Two bosons and an impurity in a one-dimensional trap

Two identical bosons A of mass 1 and an atom B of mass 2 move on a continuous line, each in a harmonic trap with ħ = ω = 1. Pairs repel by gδ(x − x′), with g(AA) = 5 and g(AB) = 2. E is the lowest level of even parity of the internal motion, without the centre of mass's ½.

Bounds are rounded outwards (lower ones down, upper ones up). Gaps come from the printed numbers.

In mass-scaled coordinates this is a plane oscillator, where a pair of reduced mass μ makes a δ line of strength γ = g√μ: 5√(1/2) = 3.5355 for AA and 2√(2/3) = 1.6330 for AB. Each ordering fills a wedge of angle φ, with cos²φ = (1/2) × (2/3)/1² = 1/3 (54.736°) for AAB and cos²φ = (2/3) × (2/3)/2² = 1/9 (70.529°) for ABA. Free levels are 1, 3, 3, 5, 5, 5, 7, 7, …, and hard cores on all three pairs give 1 + 180°/70.529° in ABA, so 1 ≤ E ≤ 3.553.

In the free state with (0, 0) quanta along and across AA, √π V = 3.5355 + 2 × 1.6330 ≈ 6.802, so first order estimates 1 + 6.802/√π = 4.838, beyond even the hard-core value.

Weinstein weakens each line by letting it act on only n Hermite modes. With G their free resolvent, each negative eigenvalue of 1/γ + G(ε) is a level lifted above ε. Take ε = 2.24 and the mode exp(−x²/2), which leaves 1.74 for the motion across. On one line G = Γ(−0.62)/2Γ(−0.12) = 0.2085. Between lines √π G = Σⱼ C(2j, j) 4⁻ʲ cos²ʲφ/(2j + 1 − ε):
AA and AB: −1/1.24 + (1/6)/0.76 + (1/24)/2.76 + (5/432)/4.76 + (35/10368)/6.76 + …, so the whole series gives G = −0.3210
AB and the other AB: −1/1.24 + (1/18)/0.76 + (1/216)/2.76 + (5/11664)/4.76 + 4.17×10⁻⁵/6.76 + …, so G = −0.4127.
On AA and the normalized sum of the AB modes (whose coupling to AA gains √2), 1/γ + G = [[0.2828 + 0.2085, −0.4540], [−0.4540, 0.6124 + 0.2085 − 0.4127]], with eigenvalues −0.0061 and 0.906. Of one free level under 2.24, none can stay, so E ≥ 2.24. At 2.29, [[0.537, −0.416], [−0.416, 0.475]] lifts zero of one, too few.

Rayleigh–Ritz with polynomials in each wedge's polar coordinates gives upper bounds. Gaps are relative to the shift from 1, about 1.63.
n | trial functions | lower | upper | gap | time
1 | 6 | 2.24 | 2.72 | 29% | 60 ms
2 | 15 | 2.595 | 2.631 | 2.2% | 70 ms
4 | 45 | 2.6244 | 2.6302 | 0.36% | 80 ms
8 | 91 | 2.6287 | 2.6302 | 0.092% | 0.11 s
16 | 191 | 2.62970 | 2.63011 | 0.025% | 0.19 s
32 | 305 | 2.62998 | 2.63011 | 0.0080% | 0.50 s
So 2.62998 ≤ E ≤ 2.63011. Eight modes give 2.015 without AA (whose trial ⟨V⟩ is 0.135) and 1.726 without AB (whose trial ⟨V⟩ is 0.530).

The same methods enclose the other low levels of this symmetry.
level | free | bounds (lower at n = 8) | all cores hard
second | 3 | [3.691352, 3.691424] | 1 + 180°/54.736° ≈ 4.289 in AAB
third | 3 | [4.4881, 4.4924] | 3 + 180°/70.529° ≈ 5.552 in ABA
fourth | 5 | [5.63728, 5.63749] | 3 + 180°/54.736° ≈ 6.289 in AAB
fifth | 5 | [6.243777, 6.243850] | 5 + 180°/70.529° ≈ 7.552 in ABA
sixth | 5 | [6.3811, 6.3899] | 1 + 360°/54.736° ≈ 7.577 in AAB

Scaling all couplings:
g(AA), g(AB) | lower at n = 16 | upper
0.5, 0.2 | 1.340897 | 1.340914
2.5, 1 | 2.15375 | 2.15406
10, 4 | 3.03635 | 3.03662
50, 20 | 3.453505 | 3.453544